Casimir inequalities for a spin-(2, ½, ½, ½) Heisenberg strip with four sites, one pentagon and one pendant spin per cell

Each cell n ∈ ℤ has spins aₙ, bₙ, cₙ and dₙ of lengths 2, ½, ½ and ½ (ħ = 1), and

H = Σₙ [−aₙ·bₙ + aₙ·dₙ + cₙ·aₙ₊₁ + aₙ·aₙ₊₁ − dₙ·cₙ₊₁].

Bound the ground-state energy per cell, e, in exact rationals by adding angular momenta.

Bounds are rounded outwards (lower ones down, upper ones up). The gap and percentages come from the printed bounds.

Averaged over n, let x = ⟨aₙ·bₙ⟩, y = ⟨aₙ·dₙ + cₙ·aₙ₊₁⟩/2, z = ⟨aₙ·aₙ₊₁⟩ and u = ⟨dₙ·cₙ₊₁⟩, so that e = −x + 2y + z − u. A block here is two groups of spins, with one coupling inside each and one between them. The pairs in a group of total length A add up to [A(A + 1) − Σs(s + 1)]/2, and groups of lengths A ≥ B have a scalar product in [−B(A + 1), AB]. A block's lowest level, averaged over its images under the lattice's symmetries, is a linear inequality on the means, and a linear program combines these.

Single bonds give x ≤ 1, y ≥ −3/2, z ≥ −6 and u ≤ 1/4, so e ≥ −1 − 3 − 6 − 1/4 = −41/4 = −10.25.

Blocks of three spins:
- a₂·(a₁ + a₃) ≥ −2×(4 + 1), so z ≥ −5 (the last optimum had −6).
Then e = −x + 2y + z − u ≥ −1 − 3 − 5 − 1/4 = −37/4 = −9.25. An optimal point is x = 1, y = −3/2, z = −5, u = 1/4.

Blocks of four spins:
- a₂·(a₁ + c₁ + a₃) ≥ −2×(9/2 + 1), so y + 2z ≥ −11 (was −23/2).
Then e = −x + (3/2)y + (1/2)(y + 2z) − u ≥ −1 − 9/4 − 11/2 − 1/4 = −9. An optimal point is x = 1, y = −3/2, z = −19/4, u = 1/4.

Blocks of five spins:
- a₂·(a₁ + c₁ + d₂ + a₃) ≥ −2×(5 + 1), so y + z ≥ −6 (was −25/4).
Then e = −x + y + (y + z) − u ≥ −1 − 3/2 − 6 − 1/4 = −35/4 = −8.75. An optimal point is x = 1, y = −3/2, z = −9/2, u = 1/4. Such blocks of six gain nothing in x, y, z and u alone.

All two-group blocks of up to six among nine consecutive spins (ordered a₁, b₁, c₁, d₁, a₂, …), with 21 unknowns, stay at −35/4.

From above, take products of blocks in which two groups at full length are coupled to their least total spin. The projection theorem gives the moments, and a bond between blocks has their product. Periods of 1 and 2 cells were searched.
- Single spins, repeated every two cells: point a₁, b₁, c₁, d₂ up and d₁, a₂, b₂, c₂ down. Then x = 1, y = −1, z = −4 and u = 1/4, so e ≤ −29/4 = −7.25.
- Pairs: nothing lower was found.
- Up to five spins: nothing lower was found.

Numerically, locally translation-invariant density matrices on 9 spins certify e ≥ −8.907 (0.8 s for the best cluster tried), and a matrix-product state of bond dimension 32 certifies e ≤ −8.127 (1 s). The gap between the rational bounds −35/4 and −29/4 is 1.50, about 18% of |e| ≈ 8.127.

The matrix-product state has x = 0.971, y = −1.254, z = −4.424 and u = 0.224 (uncertified). Its excess over −35/4, which includes its own error, is the sum of each inequality's slack times its multiplier:

inequality | slack | multiplier | product
x ≤ 1 | 0.029 | 1 | 0.029
y ≥ −3/2 | 0.246 | 1 | 0.246
y + z ≥ −6 | 0.322 | 1 | 0.322
u ≤ 1/4 | 0.026 | 1 | 0.026

These products, from the rounded means, add up to 0.623.